Cutting a 10-site piece of the triangular lattice into fragments: lower bounds in the Hubbard model

The sites, with one orbital each, lie on a triangular grid:

 1   2
   3   4       5
     6   7   8   9
      10

The 15 nearest-neighbour bonds are 1–2–3–4, 6–7–8–9, 1–3, 2–4, 3–6, 4–6, 4–7, 5–8, 5–9, 6–10 and 7–10. The Hamiltonian is H = −t Σ hᵢⱼ + U Σ nᵢ↑nᵢ↓, where hᵢⱼ = Σσ (c†ᵢσ cⱼσ + h.c.) hops along a bond. Here t = 1 and U = 8, so energies are in units of t.

We bound E₀, the lowest energy of this finite lattice model with five electrons, using interacting pieces of at most five sites.

Bounds are rounded outwards (lower ones down, upper ones up), unless marked “about”. Gaps and percentages come from the printed numbers.

From above, the best determinant found gives −8.547 and a Lanczos vector of spin 1/2 over 5400 determinants gives E₀ ≤ −10.329, with a hopping energy of −11.5. For a lower bound, put xᵢ = nᵢ − 1 and qᵢ = xᵢ²/2. Since Σxᵢ = −5, the on-site terms equal 8Σqᵢ − 20, and any multiple μ(Σxᵢ + 5) can be subtracted. If H is cut into pieces, E₀ is at least the sum of their lowest eigenvalues, each taken over all electron numbers N and spins S (Anderson's bound).

Start with the triangles with linking pieces. A linking piece is a bond that those rings miss, with its neighbours if that makes at most six. Each term is shared equally among those of the seven pieces that contain it. Here μ = −5.4, which leaves a constant of 7. Like pieces share a row.

piece | how many | N, S | energy ≥
−(h₁₂ + h₁₃) − 0.5h₂₃ + 8q₁ + 4q₂ + (8/3)q₃ + 5.4x₁ + 2.7x₂ + 1.8x₃ | 1 | 2, 0 | −3.403
−0.5(h₂₃ + h₃₄) − h₂₄ + 4q₂ + (8/3)(q₃ + q₄) + 2.7x₂ + 1.8(x₃ + x₄) | 1 | 2, 0 | −2.595
−0.5(h₃₄ + h₄₆) − h₃₆ + (8/3)(q₃ + q₄ + q₆) + 1.8(x₃ + x₄ + x₆) | 2 | 2, 0 | −2.574
−(h₅₈ + h₅₉ + h₈₉) + 8(q₅ + q₉) + 4q₈ + 5.4(x₅ + x₉) + 2.7x₈ | 1 | 1, 1/2 | −4.373
−0.5h₆₇ − (h₆,₁₀ + h₇,₁₀) + (8/3)(q₆ + q₇) + 8q₁₀ + 1.8(x₆ + x₇) + 5.4x₁₀ | 1 | 2, 0 | −3.393
−h₇₈ + (8/3)q₇ + 4q₈ + 1.8x₇ + 2.7x₈ | 1 | 1, 1/2 | −1.591

So E₀ ≥ 7 − 3.403 − 2.595 − 2×2.574 − 4.373 − 3.393 − 1.591 = −13.503. The pieces' ground states disagree: ⟨h₆₇⟩ is 1.17 in {4, 6, 7} but 1.34 in {6, 7, 10} (the symmetry-averaged trial state has 0.80), and ⟨q₆⟩ is 0.178 in {6, 7, 10} but 0.237 in {4, 6, 7} (the trial state has 0.273). Moving a little of a term to the piece where it contributes the higher energy raises the sum.

The next table tunes the shares, then adds a free-electron piece that spans the whole graph (its minimum is −Σ|one-electron levels|), and then lets overlapping pieces trade terms Sᵢ·Sⱼ, xᵢxⱼ and longer hops that cancel in the sum. Each entry has its own tuned μ. A piece that lies inside a larger one is dropped.

pieces | how many | sites in each | equal | tuned | free piece | trades | gap/hopping energy | seconds
bonds | 15 | 2 | −15.04 | −15.01 | −12.76 | −12.76 | 21% | 1.3
stars (a site and its neighbours) | 5 | 4–5 | −11.68 | −11.19 | −11.17 | −10.87 | 4.7% | 2.2
connected triples | 22 | 3 | −14.10 | −13.06 | −11.76 | −11.21 | 7.7% | 3.8
triangles with linking pieces | 7 | 2–3 | −13.50 | −13.24 | −11.78 | −11.77 | 13% | 1
connected sets of four | 33 | 4 | −13.68 | −12.39 | −11.67 | −10.95 | 5.4% | 22
fused triangles (joined in pairs where they share a bond) with linking pieces | 6 | 2–4 | −12.96 | −12.57 | −11.73 | −11.33 | 8.7% | 1.0

For the stars, the three steps remove 36%, 1% and 22% of the equal shares' gap. Without the free piece, the tuned bonds, connected triples and triangles with linking pieces do worse than simply dropping U, which gives about −12.83.

Here is a whole certificate on the stars, with the shares from the column “tuned” rounded. Here μ = −4.3, which leaves a constant of 1.5. A piece's slack is its mean in the trial state less its bound.

piece | copies | N, S | energy ≥ | slack
−(h₁₂ + h₁₃ + h₂₃) − 0.7h₂₄ − 0.4h₃₄ − 0.6h₃₆ − 0.5h₄₆ + 8q₁ + 7.3q₂ + 6.4q₃ + 3.2q₄ + 1.8q₆ + 4.3x₁ + 4x₂ + 3.6x₃ + 1.6x₄ + 0.8x₆ | 1 | 2, 0 | −4.250 | 0.187
−0.3(h₂₄ + h₃₄) − 0.2(h₄₆ + h₄₇) + 0.7q₂ + 0.6q₃ + 2.5q₄ + 0.5q₆ + 0.4q₇ + 0.3(x₂ + x₃) + 1.6x₄ + 0.2(x₆ + x₇) | 1 | 3, 1/2 | −0.866 | 0.103
−0.3(h₃₄ + h₄₆ + h₄₇) − 0.4(h₃₆ + h₇,₁₀) − 0.5h₆₇ − 0.9h₆,₁₀ + q₃ + 1.6q₄ + 4.3q₆ + 2.4q₇ + 4.8q₁₀ + 0.4x₃ + 0.8x₄ + 2.7(x₆ + x₁₀) + 1.2x₇ | 1 | 3, 1/2 | −2.668 | 0.232
−0.5(h₄₇ + h₆₇ + h₇₈) − 0.1h₆,₁₀ − 0.6h₇,₁₀ + 0.7q₄ + 1.4q₆ + 4.6q₇ + 0.8q₈ + 3.2q₁₀ + 0.3(x₄ + x₈) + 0.6x₆ + 2.7x₇ + 1.6x₁₀ | 1 | 3, 1/2 | −1.680 | 0.236
−(h₅₈ + h₅₉ + h₈₉) − 0.5h₇₈ + 8(q₅ + q₉) + 0.6q₇ + 7.2q₈ + 4.3(x₅ + x₉) + 0.2x₇ + 4x₈ | 1 | 2, 0 | −3.281 | 0.157

So E₀ ≥ 1.5 − 4.250 − 0.866 − 2.668 − 1.680 − 3.281 = −11.245. The slacks add up to 0.915, which is this certificate's gap up to rounding, and 26% of that lies in the piece on {4, 6, 7, 8, 10}. The best entry in the table of all the cuts gives −10.87 ≤ E₀ ≤ −10.329.